H₄³⁺ as an even chain: a lower bound from the local energy of a combination of Slater functions

An electron moves around these fixed nuclei, with positions (x, y, z) in bohr:
  1: charge 1 at (0, 0, −1.5)
  2: charge 1 at (0, 0, −0.5)
  3: charge 1 at (0, 0, 0.5)
  4: charge 1 at (0, 0, 1.5)
E is the ground-state energy. In atomic units, without the constant repulsion between the nuclei, H = −∇²/2 + V, where V is the sum over the nuclei of −(charge)/(distance from the nucleus). Write Δ for ∇².
A variational calculation with many Gaussians gives E ≈ −2.8511 (computed). The task is to prove a lower bound without a basis set.

Terms that are alike share a coefficient, and are written as sums:
  Σ is over all the nuclei
  Σ_A is over nuclei 1 and 4
  Σ_B is over nuclei 2 and 3
  Σ_K is over the pairs (1, 2) and (4, 3), 1.0 apart
  Σ_L is over the pair (2, 3), 1.0 apart
Inside a sum, a is the electron's distance from the first nucleus and b from the second. So |∇a| = 1 and Δa = 2/a, and c = ∇a·∇b is the cosine of the angle between the directions to the two nuclei. Also r² = x² + y² + z².

For a positive function P, which may have cusps but no kink across a surface, the local energy of φ = P is
  W = Hφ/φ = V − ΔP/(2P).
For any state ψ, integration by parts gives ⟨ψ|H − W|ψ⟩ = ∫|∇ψ − ψ∇φ/φ|²/2 ≥ 0, so E ≥ inf W (Barta's inequality). If P is a linear combination of fixed functions, W ≥ a given bound is one linear constraint on the coefficients for each point, so the best bound comes from linear programs, and needs no integrals. Only a few constraints are active. Adding a multiple of f to P changes W at the rate ((V − W)f − Δf/2)/P. The sum of these rates, weighted by the active constraints' Lagrange multipliers, is the rate at which the best bound starts to change, so it gives the coefficient's sign. The exception is an f that outgrows P far away, as a negative coefficient would then make P negative. Limits are for ε → 0⁺. Where W diverges, the constraint is that its leading coefficient is not negative, and the rates are those of that coefficient. The rates use the printed coefficients. Multipliers and optimized values are only computed. The multipliers add up to 1, apart from those where W diverges, and negligible ones are left out. “Proved” means that P > 0 and W ≥ the bound were verified for all configurations by interval arithmetic on boxes, with 1/r as a coordinate far away, and with each pole bounded through its coefficient. Proved bounds are rounded down, and the gaps and their percentages come from the bounds and E as printed.

Far away, W tends to −k²/2 if P falls off as exp(−kr), so the bound can only approach E if k ≤ √(−2E) ≈ 2.39. Start with equal orbitals on all the nuclei, P = Σ(exp(−2.1a)). At a nucleus, W has a pole with coefficient 2.1/P minus the charge. For one nucleus of each kind:
  nucleus 1: P ≈ 1.139, coefficient 0.844
  nucleus 2: P ≈ 1.260, coefficient 0.667
No pole is negative, and E ≥ −3.65 is proved, which leaves a gap of 0.80 to the computed E. W is lowest at (0, 0, 0), 0.50 from nuclei 2 and 3, which is constraint (1).

Each new term comes from a scan of simple ones, with exponents and constants sized from the variational calculation. Every candidate in turn is added, with all the coefficients roughly optimized, and is set aside if that fails or makes them very large. One of the rest is picked by how close its bound comes to the computed E, with a penalty for a long formula. The other candidates shown are sampled afterwards, favouring those that gain, but leaving out any that beat it or nearly tie. Pairs of the candidates shown are tried too, though some may be skipped. A pair is kept only if it looks clearly better than those tried that include the term picked and have no tiny coefficient. The search also tries dropping a term that it added earlier. These tries are reported only when they are adopted.

Round 1. About 70 candidates are tried for a term βf, including these:
  f = Σ_B(a² exp(−2.1a)), Δf = Σ_B((6 − 12.6a + 4.41a²) exp(−2.1a)). It outgrows P far away, so β ≥ 0.
  f = Σ_L(exp(−0.42a − 1.68b) + exp(−1.68a − 0.42b)), Δf = Σ_L((−0.84/a − 3.36/b + 0.1764(17 + 8c)) exp(−0.42a − 1.68b) + (−3.36/a − 0.84/b + 0.1764(17 + 8c)) exp(−1.68a − 0.42b)).
  f = Σ_L(ab exp(−1.05a − 1.05b)), Δf = Σ_L((2a/b + 2b/a − 2.1a(2 + c) − 2.1b(2 + c) + 2c + 2.205ab(1 + c)) exp(−1.05a − 1.05b)). It outgrows P far away, so β ≥ 0.
  f = Σ_A(exp(−2.1a)), Δf = Σ_A((4.41 − 4.2/a) exp(−2.1a)).
  f = exp(−3√(1 + r²)), Δf = (9r²/(1 + r²) + 3r²/((1 + r²)√(1 + r²)) − 9/√(1 + r²)) exp(−3√(1 + r²)).
  f = Σ_B(a exp(−3a)), Δf = Σ_B((2/a − 12 + 9a) exp(−3a)).
With all the coefficients optimized again:
  f | rate at (1) | best β | bound
  Σ_B(a² exp(−2.1a)) | −0.73 | no gain (meaning under about 1% of what is left to gain)
  Σ_L(exp(−0.42a − 1.68b) + exp(−1.68a − 0.42b)) | 1.5 | 0.34 | −3.35
  Σ_L(ab exp(−1.05a − 1.05b)) | −0.17 | no gain
  Σ_A(exp(−2.1a)) | −0.27 | −0.63 | −3.46
  exp(−3√(1 + r²)) | 0.18 | 2.0 | −3.32
  Σ_B(a exp(−3a)) | 0.51 | 0.80 | −3.31
Keep Σ_B(a exp(−3a)), so that P = Σ(exp(−2.1a)) + β Σ_B(a exp(−3a)).
With β = 0.79, E ≥ −3.32 is proved, which leaves a gap of 0.47.
At the optimum, the active constraints are:
  (1) (0, 0, 0), 0.50 from nuclei 2 and 3: multiplier 1
  (2) (ε, 0, 0.5), on nucleus 3: the coefficient of 1/ε in W, multiplier 0.42

Round 2. About 70 candidates are tried for a term γf, including these:
  f = z² exp(−2.1√(1 + r²))/(1 + r²), Δf = (2/(1 + r²) − 14.7z²/((1 + r²)√(1 + r²)) − 14z²/(1 + r²)² + 4.41r²z²/(1 + r²)² + 10.5r²z²/((1 + r²)²√(1 + r²)) + 8r²z²/(1 + r²)³) exp(−2.1√(1 + r²)).
  f = Σ_L((a² − b²) exp(−6a) + (b² − a²) exp(−6b)), Δf = Σ_L((−36a + 12b²/a + 36a² − 36b² + 24bc) exp(−6a) + (12a²/b − 36b − 36a² + 24ac + 36b²) exp(−6b)).
  f = Σ_L((a² − b²) exp(−3a) + (b² − a²) exp(−3b)), Δf = Σ_L((−18a + 6b²/a + 9a² − 9b² + 12bc) exp(−3a) + (6a²/b − 18b − 9a² + 12ac + 9b²) exp(−3b)).
  f = Σ_K((a − b) exp(−2.1a)), Δf = Σ_K((2/a − 4.2(a − b)/a − 2/b + 4.2(c − 1) + 4.41(a − b)) exp(−2.1a)).
  f = Σ_K((a + b)² exp(−1.05a − 1.05b)), Δf = Σ_K((4(a + b)/a − 2.1(a + b)²/a + 4(a + b)/b − 2.1(a + b)²/b + 4(1 + c) − 8.4(1 + c)(a + b) + 2.205(1 + c)(a + b)²) exp(−1.05a − 1.05b)). It outgrows P far away, so γ ≥ 0.
  f = Σ_K(a exp(−2.1b)), Δf = Σ_K((2/a − 4.2a/b + 4.41a − 4.2c) exp(−2.1b)). It outgrows P far away, so on its own it needs γ ≥ 0.
With all the coefficients optimized again:
  f | rates at (1), (2) | weighted sum | best γ | bound
  z² exp(−2.1√(1 + r²))/(1 + r²) | −0.13, −0.015 | −0.14 | −0.95 | −3.18
  Σ_L((a² − b²) exp(−6a) + (b² − a²) exp(−6b)) | 1.2, −3.8 | −0.40 | −0.11 | −3.27
  Σ_L((a² − b²) exp(−3a) + (b² − a²) exp(−3b)) | 2.8, −1.6 | 2.1 | 0.056 | −3.23
  Σ_K((a − b) exp(−2.1a)) | −0.13, −0.012 | −0.14 | −0.10 | −3.29
  Σ_K((a + b)² exp(−1.05a − 1.05b)) | −0.91, −0.83 | −1.3 | no gain
  Σ_K(a exp(−2.1b)) | 1.0, 0.65 | 1.3 | 0.063 | −3.23
Some of their pairs, including the one that looked best, as γf + δg:
  f | g | best γ, δ | bound
  z² exp(−2.1√(1 + r²))/(1 + r²) | Σ_K((a − b) exp(−2.1a)) | −1.9, 0.45 | −3.13
  Σ_L((a² − b²) exp(−3a) + (b² − a²) exp(−3b)) | Σ_K((a − b) exp(−2.1a)) | 0.20, 0.46 | −3.16
  Σ_L((a² − b²) exp(−6a) + (b² − a²) exp(−6b)) | Σ_L((a² − b²) exp(−3a) + (b² − a²) exp(−3b)) | −0.16, 0.081 | −3.19
  Σ_K((a − b) exp(−2.1a)) | Σ_K(a exp(−2.1b)) | 0.40, 0.33 | −3.05
Keep Σ_K((a − b) exp(−2.1a)) and Σ_K(a exp(−2.1b)), so that P = Σ(exp(−2.1a)) + β Σ_B(a exp(−3a)) + γ Σ_K((a − b) exp(−2.1a)) + δ Σ_K(a exp(−2.1b)).
With δ = 0.334, γ = 0.4 and β = 1.06, E ≥ −3.06 is proved, which leaves a gap of 0.21.
At the optimum, the active constraints are:
  (1) (0, 0, 0), 0.50 from nuclei 2 and 3: multiplier 0.72
  (2) (0, 0, 1), 0.50 from nuclei 3 and 4: multiplier 0.28
  (3) (ε, 0, 0.5), on nucleus 3: the coefficient of 1/ε in W, multiplier 0.28
  (4) (ε, 0, 1.5), on nucleus 4: the coefficient of 1/ε in W, multiplier 0.13

Round 3. So far k = 2.1. Try other values in P = Σ(exp(−ka)) + β Σ_B(a exp(−3a)) + γ Σ_K((a − b) exp(−ka)) + δ Σ_K(a exp(−kb)), optimizing the coefficients for each:
  k = 1.7: −3.410
  k = 1.9: −3.211
  k = 2: −3.127
  k = 2.1: −3.053
  k = 2.2: −3.084
  k = 2.3: −3.155
So k stays at 2.1.

Round 4. About 60 candidates are tried for a term ηf, including these:
  f = Σ_L((a + b) exp(−1.05a − 1.05b)), Δf = Σ_L((2/a − 2.1(a + b)/a + 2/b − 2.1(a + b)/b − 4.2(1 + c) + 2.205(1 + c)(a + b)) exp(−1.05a − 1.05b)).
  f = exp(−2.1√(1 + r²)), Δf = (4.41r²/(1 + r²) + 2.1r²/((1 + r²)√(1 + r²)) − 6.3/√(1 + r²)) exp(−2.1√(1 + r²)).
  f = Σ_A(a exp(−2.1a)), Δf = Σ_A((2/a − 8.4 + 4.41a) exp(−2.1a)).
  f = Σ_L(b exp(−2.1a) + a exp(−2.1b)), Δf = Σ_L((2/b − 4.2b/a + 4.41b − 4.2c) exp(−2.1a) + (2/a − 4.2a/b + 4.41a − 4.2c) exp(−2.1b)).
  f = Σ_A(a² exp(−3a)), Δf = Σ_A((6 − 18a + 9a²) exp(−3a)).
  f = Σ_B(a² exp(−2.1a)). It outgrows P far away, so on its own it needs η ≥ 0.
  f = Σ_L(exp(−1.05a − 1.05b)), Δf = Σ_L((−2.1/a − 2.1/b + 2.205(1 + c)) exp(−1.05a − 1.05b)).
With all the coefficients optimized again:
  f | rates at (1), (2), (3), (4) | weighted sum | best η | bound
  Σ_L((a + b) exp(−1.05a − 1.05b)) | −0.52, −0.16, −0.19, −0.16 | −0.49 | −0.0061 | −3.050
  exp(−2.1√(1 + r²)) | 0.076, −0.066, −0.054, −0.028 | 0.017 | 3.7 | −2.996
  Σ_A(a exp(−2.1a)) | −0.19, −0.0031, −0.086, −1.2 | −0.32 | −0.047 | −3.039
  Σ_L(b exp(−2.1a) + a exp(−2.1b)) | −2.1, 0.45, 0.55, −0.32 | −1.3 | −0.0065 | −3.048
  Σ_A(a² exp(−3a)) | −0.075, −0.041, −0.034, −0.0014 | −0.075 | −0.27 | −3.039
  Σ_B(a² exp(−2.1a)) | −0.48, −0.46, −0.069, −0.23 | −0.52 | no gain
  Σ_L(exp(−1.05a − 1.05b)) | 0.48, −0.18, 0.0090, −0.053 | 0.29 | 0.90 | −3.038
Some of their pairs, including the one that looked best, as ηf + ζg:
  f | g | best η, ζ | bound
  Σ_L((a + b) exp(−1.05a − 1.05b)) | Σ_L(exp(−1.05a − 1.05b)) | 0.86, 2.2 | −2.941
  exp(−2.1√(1 + r²)) | Σ_L(exp(−1.05a − 1.05b)) | 3.1, 0.28 | −2.960
  Σ_L((a + b) exp(−1.05a − 1.05b)) | exp(−2.1√(1 + r²)) | −0.11, 2.9 | −2.968
  Σ_A(a exp(−2.1a)) | Σ_B(a² exp(−2.1a)) | −0.10, 0.013 | −3.032
Keep Σ_L((a + b) exp(−1.05a − 1.05b)) and Σ_L(exp(−1.05a − 1.05b)), so that P = Σ(exp(−2.1a)) + β Σ_B(a exp(−3a)) + γ Σ_K((a − b) exp(−2.1a)) + δ Σ_K(a exp(−2.1b)) + η Σ_L((a + b) exp(−1.05a − 1.05b)) + ζ Σ_L(exp(−1.05a − 1.05b)).
With ζ = 2.2, η = 0.86, δ = −0.33, γ = 0.37 and β = 0.28, E ≥ −2.945 is proved, which leaves a gap of 0.094.

Round 5. About 60 candidates are tried for a term κf, including these:
  f = Σ_B(a exp(−6a)), Δf = Σ_B((2/a − 24 + 36a) exp(−6a)).
  f = Σ_K(exp(−2.1a)/(1 + b)), Δf = Σ_K((−4.2/(a(1 + b)) + 4.41/(1 + b) − 2/(b(1 + b)²) + 4.2c/(1 + b)² + 2/(1 + b)³) exp(−2.1a)).
  f = Σ_L((a + b)² exp(−1.05a − 1.05b)), Δf = Σ_L((4(a + b)/a − 2.1(a + b)²/a + 4(a + b)/b − 2.1(a + b)²/b + 4(1 + c) − 8.4(1 + c)(a + b) + 2.205(1 + c)(a + b)²) exp(−1.05a − 1.05b)). It outgrows P far away, so κ ≥ 0.
  f = z² exp(−3√(1 + r²)), Δf = (2 + 9r²z²/(1 + r²) + 3r²z²/((1 + r²)√(1 + r²)) − 21z²/√(1 + r²)) exp(−3√(1 + r²)).
  f = Σ_A(exp(−2.1a)/(1 + a)), Δf = Σ_A((−4.2/(a(1 + a)) + 4.41/(1 + a) − 2/(a(1 + a)²) + 4.2/(1 + a)² + 2/(1 + a)³) exp(−2.1a)).
  f = Σ_L(ab exp(−1.5a − 1.5b)), Δf = Σ_L((2a/b + 2b/a − 6a − 6b + 2c + 4.5ab − 3ac − 3bc + 4.5abc) exp(−1.5a − 1.5b)).
  f = Σ_B(a² exp(−2.1a)). It outgrows P far away, so κ ≥ 0.
With all the coefficients optimized again:
  f | best κ | bound
  Σ_B(a exp(−6a)) | −0.73 | −2.922
  Σ_K(exp(−2.1a)/(1 + b)) | −0.57 | −2.933
  Σ_L((a + b)² exp(−1.05a − 1.05b)) | no gain
  z² exp(−3√(1 + r²)) | 4.3 | −2.909
  Σ_A(exp(−2.1a)/(1 + a)) | no gain
  Σ_L(ab exp(−1.5a − 1.5b)) | 2.2 | −2.919
  Σ_B(a² exp(−2.1a)) | no gain
Keep z² exp(−3√(1 + r²)), so that P = Σ(exp(−2.1a)) + β Σ_B(a exp(−3a)) + γ Σ_K((a − b) exp(−2.1a)) + δ Σ_K(a exp(−2.1b)) + η Σ_L((a + b) exp(−1.05a − 1.05b)) + ζ Σ_L(exp(−1.05a − 1.05b)) + κz² exp(−3√(1 + r²)).
With κ = 4, ζ = 3.8, η = 1.2, δ = −0.513, γ = 0.323 and β = 0, E ≥ −2.911 is proved, which leaves a gap of 0.060.

In all, P = Σ(exp(−2.1a)) + 0.323 Σ_K((a − b) exp(−2.1a)) − 0.513 Σ_K(a exp(−2.1b)) + 1.2 Σ_L((a + b) exp(−1.05a − 1.05b)) + 3.8 Σ_L(exp(−1.05a − 1.05b)) + 4z² exp(−3√(1 + r²))
gives E ≥ −2.911. The gap is 2.1% of the binding energy, −E.